Ising model on the stuffed kagome lattice, with J₁, J₁′, J₃, J₃′ and h

The infinite stuffed kagome lattice consists of the integer points (x, y), of type A where x and y are both even and B elsewhere, with metric R² = x² + xy + y². Each site has a spin σ = ±1, and H = Σ J σᵢσⱼ − Σ h σᵢ, counting each pair once, with couplings labelled by symmetry class.

class | R² | example | pairs per site
1 | 1 | (0,0) to (1,0), A–B | 3/2
1′ | 1 | (1,0) to (0,1), B–B | 3/2
3 | 4 | (0,1) to (2,1), B–B, ends share no class-1 neighbours | 3/2
3′ | 4 | (0,0) to (2,0), A–A | 3/4

Bound the ground-state energy per site, E₀, for (J₁, J₁′, J₃, J₃′, h) = (3, 1, 1, 3, 2), (−5, 5, 5, 4, 20), (4, −4, 3, 3, 12), (−4, 3, 1, 1, 7), (−6, −1, 2, 4, 1) and (10, 9, −2, 2, 4).

With spatial averages M = ⟨σ⟩ and C = ⟨σᵢσⱼ⟩, the energy per site is E = (3/2)J₁C₁ + (3/2)J₁′C₁′ + (3/2)J₃C₃ + (3/4)J₃′C₃′ − (1/4)hM_A − (3/4)hM_B. An inequality that holds in every state of a small cluster can be averaged over all the cluster's symmetry images. That makes it a linear constraint on these moments in any configuration, periodic or not. Below, a, b, c, … are the values on a cluster's sites, in order, and brackets give the classes of their pairs. Each step adds a constraint that the last optimum violates, and minimizes E again. The steps were picked from a wider search, with the final certificate known.

For (3, 1, 1, 3, 2), E = −(1/2)M_A − (3/2)M_B + (9/2)C₁ + (3/2)C₁′ + (3/2)C₃ + (9/4)C₃′. Term by term, E ≥ −47/4 at the moments (M_A, M_B, C₁, C₁′, C₃, C₃′) = (1, 1, −1, −1, −1, −1).
On the pair a (0,1), b (2,1) [types BB; in class 3], L₁ = ⟨(1−a)(1−b)⟩ = 1 − 2M_B + C₃ ≥ 0. It was −2 at the last optimum; now linear programming gives E ≥ −41/4 at (1, 0, −1, −1, −1, −1).
On (0,0), (2,0) [types AA; in class 3′], L₂ = ⟨(1−a)(1−b)⟩ = 1 − 2M_A + C₃′ ≥ 0. It was −2; now E ≥ −39/4 at (0, 0, −1, −1, −1, −1).
On the straight row a (0,0), b (1,0), c (2,0) [types ABA; ab, bc in class 1; ac in 3′], ⟨(a+b+c)²⟩ = 3 + 4C₁ + 2C₃′ ≥ 1, as the sum is odd, so L₃ = 1 + 2C₁ + C₃′ ≥ 0. It was −2; now E ≥ −23/4 at (1, 0, −1, −1, −1, 1).
On (0,0), (1,0) [types AB; in class 1], L₄ = ⟨(1−a)(1−b)⟩ = 1 − M_A − M_B + C₁ ≥ 0. It was −1; now E ≥ −11/2 at (1/2, 0, −1/2, −1, −1, 0).
On (0,1), (1,1), (2,1) [types BBB; ab, bc in 1′; ac in 3], (a+b+c)² ≥ 1 gives L₅ = 1 + 2C₁′ + C₃ ≥ 0. It was −2; now E ≥ −4 at (1/2, 0, −1/2, 0, −1, 0).
The certificate is E + 4 = (5/8)L₁ + (1/8)L₂ + (17/8)L₃ + (1/4)L₄ + (3/4)L₅ + (1/8)(1 + C₃), in which no term is negative. From above, a search of periodic cells suggests σ = −1 only at (0,0), (1,1), (2,1), (1,2), (3,2), (2,3), (3,3), with periods (4,0), (0,4) (16-site 2×2 cell). Per cell 18 of 24, 12 of 24, 24 of 24 and 6 of 12 pairs are antiparallel, which matches the optimum, so E₀ = −4.
Relative to the ordering energy (a uniformly random configuration’s energy minus this one’s), 4, the gap went 194%, 156%, 144%, 44%, 38%, 0, and dropping one constraint reopens it to 31% (L₁), 6.3% (L₂), 106% (L₃), 6.3% (L₄) or 38% (L₅). For general couplings the multipliers are (6J₃′ + 5h − 6J₁)/16 on L₁, (6J₃′ + h − 6J₁)/16 on L₂, (6J₁ + 6J₃′ − h)/16 on L₃, (6J₁ − 6J₃′ + h)/8 on L₄, 3J₁′/4 on L₅ and (6J₁ − 12J₁′ + 24J₃ − 6J₃′ − 5h)/16 on (1 + C₃). Varying h alone, the proof holds for 0 ≤ h ≤ 12/5. Above 12/5 the structure is beaten by σ = −1 only where x − y ≡ 0 mod 3 (12-site √3×√3 cell), with moments (1/3, 1/3, −1/3, −1/3, −1/3, −1/3).

For (−5, 5, 5, 4, 20), E = −5M_A − 15M_B − (15/2)C₁ + (15/2)C₁′ + (15/2)C₃ + 3C₃′. With L₁ to L₅, E ≥ −51/2 at (0, 1, 1, −1, 1, −1).
On (0,0), (1,0), (0,1) [types ABB; ab, ac in 1; bc in 1′], (b+c−a)² ≥ 1 gives L₆ = 1 − 2C₁ + C₁′ ≥ 0. It was −2; now E ≥ −18 at (0, 1, 0, −1, 1, −1).
On (1,0), (0,1), (1,1) [types BBB; all pairs in class 1′], (a+b+c)² ≥ 1 gives L₇ = 1 + 3C₁′ ≥ 0. It was −2; now E ≥ −31/2 at (0, 1, 1/3, −1/3, 1, −1).
On (0,0), (2,0), (0,2) [types AAA; all pairs in class 3′], (a+b+c)² ≥ 1 gives L₈ = 1 + 3C₃′ ≥ 0. It was −2; now E ≥ −91/6 at (1/3, 1, 1/3, −1/3, 1, −1/3).
The certificate is E + 91/6 = (15/2)L₁ + (5/2)L₂ + (15/4)L₆ + (5/4)L₇ + (1/6)L₈. Take σ = −1 only at (0,0), (1,0), (2,1), (1,3), with periods (2,2), (−2,4) (12-site √3×√3 cell). Per cell 6 of 18, 12 of 18, 12 of 18 and 6 of 9 pairs are antiparallel, and the moments are (1/3, 1/3, 1/3, −1/3, −1/3, −1/3), so E₀ = −91/6.
Relative to the ordering energy, 91/6, the gap went 68%, 19%, 2.2%, 0, and dropping one constraint reopens it to 91% (L₁), 22% (L₂), 33% (L₆), 11% (L₇) or 2.2% (L₈). The simpler choice of σ = +1 everywhere has moments (1, 1, 1, 1, 1, 1), so the certificate's nonzero terms are L₇ = 4 and L₈ = 4, and it lies (5/4)·4 + (1/6)·4 = 17/3 above the lower bound.

For (4, −4, 3, 3, 12), E = −3M_A − 9M_B + 6C₁ − 6C₁′ + (9/2)C₃ + (9/4)C₃′. With L₁ to L₈, E ≥ −15 at (1/2, 0, −1/2, 1, −1, 0).
On the sites of L₅, (a−b+c)² ≥ 1 gives L₉ = 1 − 2C₁′ + C₃ ≥ 0. It was −2; now E ≥ −49/4 at (−1/3, 1, −1/3, 1, 1, −1/3).
The certificate is E + 49/4 = 3L₁ + (3/2)L₃ + 3L₄ + (1/4)L₈ + (3/2)L₉ + 3(1 − C₁′). Take σ = −1 only at (0,0), (0,2), with periods (2,2), (−2,4) (12-site √3×√3 cell). Per cell 12 of 18, 0 of 18, 0 of 18 and 6 of 9 pairs are antiparallel, which matches the optimum, so E₀ = −49/4.
Relative to the ordering energy, 49/4, the gap went 22%, 0, and dropping one constraint reopens it to 24% (L₁), 16% (L₃), 41% (L₄), 4.1% (L₈) or 22% (L₉). As M_A = −1/3 + (1/2)L₁ + (1/2)L₃ − L₄ − (1/6)L₈ − (1/2)L₉ + (1 − C₁′), any configuration within ε of E₀ has −1/3 − (2/3)ε ≤ M_A ≤ −1/3 + (1/3)ε.

For (−4, 3, 1, 1, 7), E = −(7/4)M_A − (21/4)M_B − 6C₁ + (9/2)C₁′ + (3/2)C₃ + (3/4)C₃′. With L₁ to L₉, E ≥ −97/12 at (1/3, 1, 1/3, −1/3, 1, −1/3).
On (1,0), (0,1) [types BB; in class 1′], L₁₀ = ⟨(1−a)(1−b)⟩ = 1 − 2M_B + C₁′ ≥ 0. It was −4/3; now E ≥ −27/4 at (1, 1/3, 1/3, −1/3, −1/3, 1).
The certificate is E + 27/4 = (3/2)L₁ + (3/4)L₂ + 3L₆ + (1/8)L₇ + (9/8)L₁₀ + (1/4)(1 − M_A). Take σ = −1 only at (0,1), (3,1), (1,2), with periods (2,2), (−2,4) (12-site √3×√3 cell). Per cell 6 of 18, 12 of 18, 12 of 18 and 0 of 9 pairs are antiparallel, which matches the optimum, so E₀ = −27/4.
Relative to the ordering energy, 27/4, the gap went 20%, 0, and dropping one constraint reopens it to 20% (L₁), 15% (L₂), 59% (L₆) or 20% (L₁₀). Dropping just L₇ costs nothing. For general couplings the multipliers are 3J₃/2 on L₁, 3J₃′/4 on L₂, −3J₁/4 on L₆, (2J₁ + 4J₁′ + 4J₃ − h)/8 on L₇, (3h − 12J₃)/8 on L₁₀ and (h − 6J₃′)/4 on (1 − M_A). Varying J₃′ alone, the proof holds for 0 ≤ J₃′ ≤ 7/6. Above 7/6 the structure is beaten by σ = −1 only at (0,0), (1,0), (2,1), (1,3), with periods (2,2), (−2,4) (12-site √3×√3 cell), with moments (1/3, 1/3, 1/3, −1/3, −1/3, −1/3).

For (−6, −1, 2, 4, 1), E = −(1/4)M_A − (3/4)M_B − 9C₁ − (3/2)C₁′ + 3C₃ + 3C₃′. With L₁ to L₁₀, E ≥ −28/3 at (1/3, 1, 1, 1, 1, −1/3).
On the sites of L₃, (a−b+c)² ≥ 1 gives L₁₁ = 1 − 2C₁ + C₃′ ≥ 0. It was −4/3; now E ≥ −61/8 at (1/2, 0, 1/2, 0, −1, 0).
The certificate is E + 61/8 = (3/8)L₁ + (1/8)L₂ + (13/8)L₆ + (25/16)L₉ + (23/8)L₁₁ + (17/16)(1 + C₃). Take σ = −1 only at (0,0), (1,0), (3,0), (0,1), (3,1), (0,3), (1,3), with periods (4,0), (0,4) (16-site 2×2 cell). Per cell 6 of 24, 12 of 24, 24 of 24 and 6 of 12 pairs are antiparallel, which matches the optimum, so E₀ = −61/8.
Relative to the ordering energy, 61/8, the gap went 22%, 0, and dropping one constraint reopens it to 4.9% (L₁), 1.6% (L₂), 21% (L₆), 41% (L₉) or 22% (L₁₁). The simpler choice of σ = +1 everywhere has moments (1, 1, 1, 1, 1, 1), so the certificate's nonzero term is 1 + C₃ = 2, and it lies (17/16)·2 = 17/8 above the lower bound.

For (10, 9, −2, 2, 4), E = −M_A − 3M_B + 15C₁ + (27/2)C₁′ − 3C₃ + (3/2)C₃′. With L₁ to L₁₁, E ≥ −65/3 at (−1/3, 1/3, −1, −1/3, 1, 1).
On the sites of L₆, (a+b+c)² ≥ 1 gives L₁₂ = 1 + 2C₁ + C₁′ ≥ 0. It was −4/3; now E ≥ −43/3 at (1/3, 1/3, −1/3, −1/3, 1, −1/3).
On a (2,−1), b (0,0), c (1,0), d (2,0), e (0,1) [types BABAB; ad, bc, be, cd in 1; ac, ce in 1′; ab, de in a further class 2, with R² = 3; ae in 3; bd in 3′], ⟨(2a+b+2c+2d−e−1)²⟩ = 15 − 6M_A − 6M_B + 18C₁ + 4C₁′ − 4C₃ + 4C₃′ ≥ 1, so L₁₃ = 7 − 3M_A − 3M_B + 9C₁ + 2C₁′ − 2C₃ + 2C₃′ ≥ 0. It was −4/3; now E ≥ −125/9 at (−1/9, 1/3, −1/3, −1/3, 1, −1/3).
On a (0,−1), b (0,0), c (1,0), d (2,0), e (1,1), f (−1,2) [types BABABB; ab, bc, cd, de in 1; ce in 1′; be, bf in 2; ac, ef in a further class 2′, with R² = 3; cf in 3; bd in 3′; ad, df in a further class 4, with R² = 7; ae, af in a further class 4′, with R² = 7], ⟨(a+b+c+d+e−f−1)²⟩ = 7 − 4M_A − 4M_B + 8C₁ + 2C₁′ − 2C₃ + 2C₃′ ≥ 1, so L₁₄ = 3 − 2M_A − 2M_B + 4C₁ + C₁′ − C₃ + C₃′ ≥ 0. It was −4/9; now E ≥ −41/3 at (−1/3, 1/3, −1/3, −1/3, 1, −1/3).
On a (0,0), b (1,0), c (−1,1), d (0,1), e (1,1) [types ABBBB], add these lines, whose means follow the arrows:
  −a → −M_A
  −(b + d + e) → −3M_B
  ab + ac + ad → 3C₁
  bd + be + de → 3C₁′
  −ce → −C₃
Over 2⁵ states the least sum is −3, so L₁₅ = 3 − M_A − 3M_B + 3C₁ + 3C₁′ − C₃ ≥ 0. It was −2/3; now E ≥ −13 at (0, 0, −1/3, −1/3, 1, −1/3).
On a (1,−1), b (2,−1), c (3,−1), d (0,0), e (1,0), f (2,0), g (3,0), k (0,1), l (1,1), m (2,1), o (3,1), p (0,2), r (1,2), s (2,2) [types BBBABABBBBBABA], add:
  −4f → −4M_A
  −2(b + c + e + g + l + m) → −12M_B
  6cf + 4(bf + de + ef + fg + fm + ms) + 3(dk + rs) + 2(ad + fl + kp + lp + os + pr) → 48C₁
  3(bc + cg + ek + mr) + 2(ae + be + el + gm + kl + lm + lr + mo) + ab + go → 30C₁′
  −(ac + al + co + lo) − 2(bk + er + gr + km) → −12C₃
  2(df + fs) + dp + ps → 6C₃′
  ce + cm − 2kr → 0, in class 2′
  cd + cs − (dr + ks) → 0, in class 4
  br + gk − (ag + bo) → 0, in class 4′
Over 2¹⁴ states the least sum is −32, so L₁₆ = 16 − 2M_A − 6M_B + 24C₁ + 15C₁′ − 6C₃ + 3C₃′ ≥ 0. It was −4; now E ≥ −11 at (1, −1/3, −1/3, −1/3, 1, 1).
The certificate is E + 11 = (3/2)L₇ + (3/2)L₁₂ + (1/2)L₁₆. Take σ = −1 only where x ≡ 1 mod 2 (4-site cell). Per cell 4 of 6, 4 of 6, 0 of 6 and 0 of 3 pairs are antiparallel, which matches the optimum, so E₀ = −11.
Relative to the ordering energy, 11, the gap went 97%, 30%, 26%, 24%, 18%, 0, and dropping one constraint reopens it to 27% (L₇), 18% (L₁₂) or 18% (L₁₆).

The searches whose results were kept took 2 s.